Bounds on the spread of a π₂ hole in 9H-purine

9H-Purine, C₅H₄N₄, has the SMILES c1ncc2nc[nH]c2n1, whose order numbers its heavy atoms. It is held planar, with these (y, z) in Å: C1 (0.58, −2.10), N2 (−0.76, −2.17), C3 (−1.45, −1.03), C4 (−0.78, 0.20), N5 (−1.19, 1.52), C6 (−0.07, 2.20), N7 (1.07, 1.42), C8 (0.64, 0.11), N9 (1.36, −1.01). Hydrogens lie on the outer bisectors, with C–H = 1.09 Å and N–H = 1.01 Å. Ĥ is the Coulomb Hamiltonian of 8 of its 10 valence π electrons (54 electrons in all are frozen) in 8 orbitals: π₂² π₃² π₄² π₅² of Hartree–Fock (RHF) in cc-pVDZ, and the 4 virtual π combinations closest to the STO-3G space. Its rounded integrals define a finite-basis problem, not the continuum one. Energies are in eV, with totals counted from E(RHF) = −409.502 Eh. The Fock levels are π₂ −14.68 (24% on N2), π₃ −12.65 (26% on N5), π₄ −10.46, π₅ −8.96 (23% on C4), π₆ 4.66 (33% on C3), π₇ 6.03 (30% on C8), π₈ 7.88 (33% on C6) and π₉ 11.93 (23% on C4). Percentages are uncertified weights of orbitals on atoms and, below, of vectors in excitations i → a of the RHF determinant (only the largest are listed).

ψ is the lowest of 1764 ¹A′ states (in Cs). An electron is suddenly removed from π₂. Bound the probability F(t) that the ion is left less than t above ψ, from k Lanczos steps on the normalized hole state. Their diagonal and off-diagonal elements a_k and b_k are fixed by its first 2k energy moments (ψ comes from an untimed, verified diagonalization). Bounds are rounded outwards. Widths are taken from the printed bounds; other table entries, intermediate steps and diagnostics use unrounded values.

The π₂ spin orbital has occupation 0.9840, and its hole spreads over 2352 ²A″ states with mean a₁ = 15.055, against Koopmans' 14.68. The variance, b₁² = 3.218², is 14% π₃ π₄ → π₈, 14% π₄² → π₇ and 13% π₄ π₅ → π₆. By Cantelli, F(11) ≤ 3.218²/(3.218² + 4.055²) ≈ 0.387 and F(23) ≥ 7.945²/(3.218² + 7.945²) > 0.858.

With a₂ = 22.267 and b₂ = 6.050, the orthonormal polynomials at t = 17 are p₁ = 1.945/3.218 = 0.6044 and p₂ = (−5.267×0.6044 − 3.218)/6.050 = −1.0581. So a line at 17 can hold at most 1/(1 + 0.6044² + 1.0581²) ≈ 0.403. It does so when the Lanczos matrix is extended to 3×3 with the diagonal element 17 − 6.050×0.6044/(−1.0581) ≈ 20.5, which gives the rounded weights 0.5612 at 12.8, 0.4025 at 17 and 0.0363 at 28. By the Chebyshev–Markov–Stieltjes inequalities, its weight below t, without and with that line, encloses the true one: F(17) is in [0.561, 0.964]. No gap is needed.

The chain goes on with (a, b) = (30.9, 8.6), (36.8, 13.3), …, and 32 steps take 84 ms. The table bounds F(t), and its last row the most that any cell of a fine partition of the energy axis can hold:
t | k = 1 | k = 2 | k = 4 | k = 8 | k = 16 | k = 32
11 | [0, 0.387] | [0, 0.171] | [0, 0.023] | [0, 0.002] | [0, 0.001] | [0, 0.001]
13 | [0, 0.711] | [0, 0.623] | [0, 0.465] | [0, 0.215] | [0, 0.038] | [0, 0.002]
14 | [0, 0.904] | [0, 0.898] | [0.210, 0.814] | [0.559, 0.761] | [0.710, 0.743] | [0.737, 0.738]
15 | [0, 1] | [0.147, 0.941] | [0.561, 0.833] | [0.689, 0.775] | [0.731, 0.746] | [0.737, 0.739]
16 | [0.079, 1] | [0.393, 0.954] | [0.663, 0.854] | [0.713, 0.800] | [0.734, 0.755] | [0.737, 0.740]
17 | [0.267, 1] | [0.561, 0.964] | [0.705, 0.884] | [0.724, 0.845] | [0.736, 0.786] | [0.738, 0.766]
19 | [0.600, 1] | [0.727, 0.983] | [0.749, 0.967] | [0.760, 0.958] | [0.804, 0.940] | [0.846, 0.923]
23 | [0.858, 1] | [0.860, 1] | [0.915, 0.996] | [0.929, 0.992] | [0.939, 0.987] | [0.951, 0.978]
any one line | ≤ 1 | ≤ 0.91 | ≤ 0.80 | ≤ 0.75 | ≤ 0.74 | ≤ 0.74

Diagonalization (uncertified) finds the main lines 0.74 at 13.37 (70% π₂ hole), 0.043 at 18.02 (17% π₄ π₅ → π₈), 0.084 at 18.38 (13% π₄ π₅ → π₆) and 0.019 at 19.65 (17% π₃ π₅ → π₇). The widest interval left, at t = 19, is 0.62 eV from the line at 18.38. By k = 32, at least 26% of the π₂ hole is provably outside its strongest line.

For each hole, the same bounds on F at a window's two ends bound the weight in it:
hole | occupation | a₁ | b₁ | k | heaviest Ritz line | window | weight in it
π₂ | 0.984 | 15.06 | 3.22 | 32 | 0.737 at 13.37 | 11 to 15 | [0.737, 0.738]
π₃ | 0.980 | 13.10 | 3.05 | 32 | 0.888 at 12.11 | 10 to 14 | [0.888, 0.890]
π₄ | 0.973 | 11.03 | 3.60 | 32 | 0.919 at 10.03 | 8 to 12 | [0.918, 0.920]
π₅ | 0.965 | 9.66 | 2.71 | 32 | 0.954 at 9.10 | 7 to 11 | [0.953, 0.955]